Contact forces on a line: energy bounds for AAB, ABB and AABB with masses 1 : 2

Particles on a continuous line, at zero total momentum, have H = Σpᵢ²/2mᵢ − Σgᵢⱼ δ(xᵢ − xⱼ), with ħ = 1, masses m_A = 1 and m_B = 2, and couplings g_AA = 3, g_AB = 3 and g_BB = 1. Like particles are bosons. Bound the bottom E of the spectrum of AAB, ABB and AABB, and test its stability.

Bounds given as decimals are rounded outwards (lower ones down, upper ones up), and decimal values of ε down. Percentages come from the printed numbers.

Pairs. If the kinetic energy is shared out as Σaᵢⱼpᵢⱼ², with pᵢⱼ conjugate to xᵢ − xⱼ, each attractive pair contributes at least −g²/4a. With μ the reduced mass, the naive a = 1/[2μ(N − 1)], for N particles, drops the pairs' overall motion, and Hall and Post's a = (mᵢ + mⱼ)/(2μΣm) does not. Their optimized version also mixes spectators' momenta into each pᵢⱼ (particles are numbered alphabetically). Percentages are gaps to the best upper bound, relative to its size.
For AAB, the attractive pairs AA and AB get a = (1/2, 3/8) and E ≥ −9/2 + 2 × (−6) = −33/2 (50%), or a = (1/2, 9/16) and E ≥ −9/2 + 2 × (−4) = −25/2 (14%). With p₁₂ = (p₁ − p₂)/2 and p₁₃ = (p₁ − p₃)/2 − (1/8)p₂, the shares can be a = (0.5867, 0.5289), rounded down, and E ≥ −12.35 (12%).
For ABB, the attractive pairs AB and BB get a = (3/8, 1/4) and E ≥ 2 × (−6) − 1 = −13 (57%), or a = (9/20, 2/5) and E ≥ 2 × (−5) − 5/8 = −85/8 (29%). With p₁₂ = (p₁ − p₂)/2 and p₂₃ = (p₂ − p₃)/2, the shares can be a = (0.5555, 0.2222), rounded down, and E ≥ −9.226 (12%).
For AABB, the attractive pairs AA, AB and BB get a = (1/3, 1/4, 1/6) and E ≥ −27/4 + 4 × (−9) − 3/2 = −177/4 (85%), or a = (1/3, 3/8, 1/3) and E ≥ −27/4 + 4 × (−6) − 3/4 = −63/2 (31%). With p₁₂ = (p₁ − p₂)/2, p₁₃ = (p₁ − p₃)/2 − (5/64)p₂ − (1/32)p₄ and p₃₄ = (p₃ − p₄)/2, the shares can be a = (0.44813, 0.41279, 0.13719), rounded down, and E ≥ −28.65 (19%).

Orderings. Cut space into the orderings of the particles, and split each contact's g into shares y and y′ for the two orderings that meet there. In one ordering, give the particles numbers u that step up by y from left to right. Completing the squares |∂ᵢΨ + 2mᵢuᵢΨ|², with Σmu shifted to 0, absorbs those shares and leaves the energy ε = −2[Σmu² − (Σmu)²/Σm], so E ≥ min ε. One choice is y = g/2. Another is Barta's, 2mᵢuᵢ = −∂ᵢ ln ψ for ψ = exp(−Σκᵢⱼ|xᵢ − xⱼ|) with κ = μg, and then ε is ψ's local energy. Mirror images are counted together.
For AAB, κ = 3/2 (AA) and 2 (AB).
ordering | ε for y = g/2 | 2mu from ψ | its ε
AAB | −99/8 | −7/2, −1/2, 4 | −41/4
ABA | −9 | −7/2, 0, 7/2 | −49/4
Halving is limited by AAB, where u = (0, 3/2, 3) and E ≥ −2[81/4 − (15/2)²/4] = −99/8 (13%). Barta's choice is limited by ABA, and gives E ≥ −49/4 (11%).
For ABB, κ = 2 (AB) and 1 (BB).
ordering | ε for y = g/2 | 2mu from ψ | its ε
ABB | −27/5 | −4, 1, 3 | −21/2
BAB | −18 | −3, 0, 3 | −9/2
Halving is limited by BAB, where u = (0, 3/2, 3) and E ≥ −2[81/4 − (15/2)²/5] = −18 (118%). Barta's choice is limited by ABB, and gives E ≥ −21/2 (27%).
For AABB, κ = 3/2 (AA), 2 (AB) and 1 (BB).
ordering | ε for y = g/2 | 2mu from ψ | its ε
AABB | −233/12 | −11/2, −5/2, 3, 5 | −107/4
ABAB | −33 | −11/2, −1, 3/2, 5 | −91/4
ABBA | −51/4 | −11/2, −1, 1, 11/2 | −123/4
BAAB | −171/4 | −5, −3/2, 3/2, 5 | −59/4
Halving is limited by BAAB, where u = (0, 3/2, 3, 9/2) and E ≥ −2[207/4 − (27/2)²/6] = −171/4 (78%). Barta's choice is limited by ABBA, and gives E ≥ −123/4 (28%).

Best shares. Maximizing min ε, with y + y′ ≥ g at each contact, is a convex problem, whose solution is rounded here. The last column compares its multipliers with the orderings' probabilities in the best one-term trial state, each rounded so that they add up to 1. For AAB:
ordering | y | ε | probability
AAB | 1.5, 1.342 | −11.01 | 0.613 / 0.631
ABA | 1.658, 1.658 | −11.00 | 0.387 / 0.369
So E ≥ −11.01, and with six decimals in y, E ≥ −11.001 (0.12%, 0.05 s).
For ABB:
ordering | y | ε | probability
ABB | 1.97, 0.5 | −8.386 | 0.697 / 0.641
BAB | 1.03, 1.03 | −8.488 | 0.303 / 0.359
So E ≥ −8.488, and with six decimals in y, E ≥ −8.417 (1.8%, 0.01 s).
For AABB:
ordering | y | ε | probability
AABB | 1.5, 1.834, 0.5 | −24.17 | 0.324 / 0.307
ABAB | 2.095, 1.166, 0.818 | −24.17 | 0.338 / 0.346
ABBA | 2.182, 0.5, 2.182 | −24.16 | 0.205 / 0.183
BAAB | 0.905, 1.5, 0.905 | −24.17 | 0.133 / 0.164
So E ≥ −24.17 (0.79%, 0.02 s).

Upper bounds. The state exp(−Σ c × gap between neighbours) is continuous if each rate c depends only on the two groups that the gap separates, and an ordering then has weight Π1/c, as does its mirror image.
For AAB, ψ has c = 7/2 (A|AB) and 4 (B|AA), and the weighted mean of its ε gives E ≤ −483/44. Rates (3.5, 4.1) give −10.984, and a sum of six such terms gives −10.988 (0.2 s).
For ABB, ψ has c = 4 (A|BB) and 3 (B|AB), and the weighted mean of its ε gives E ≤ −81/10. Rates (3.7, 3.3) give −8.227, and a sum of six such terms gives −8.267 (0.3 s).
For AABB, ψ has c = 11/2 (A|ABB), 5 (B|AAB), 8 (AA|BB) and 13/2 (AB|AB), and the weighted mean of its ε gives E ≤ −23.63. Rates (5.2, 5.5, 7.8, 6.9) give −23.89, and a sum of six such terms gives −23.98 (2.0 s).

Result. The same method bounds the fragments, whose energies are the break-up thresholds. For AAB, −11.001 ≤ E ≤ −10.988. The thresholds obey E(AB) ≥ −3 and E(AA) ≥ −9/4, so AAB is stable by at least 7.9. For ABB, −8.417 ≤ E ≤ −8.267. The thresholds obey E(AB) ≥ −3 and E(BB) ≥ −1/2, so ABB is stable by at least 5.2. For AABB, −24.17 ≤ E ≤ −23.98. The thresholds obey E(AAB) ≥ −11.01, E(ABB) ≥ −8.42, E(AB) + E(AB) ≥ −6.00 and E(BB) + E(AA) ≥ −2.75, so AABB is stable by at least 12.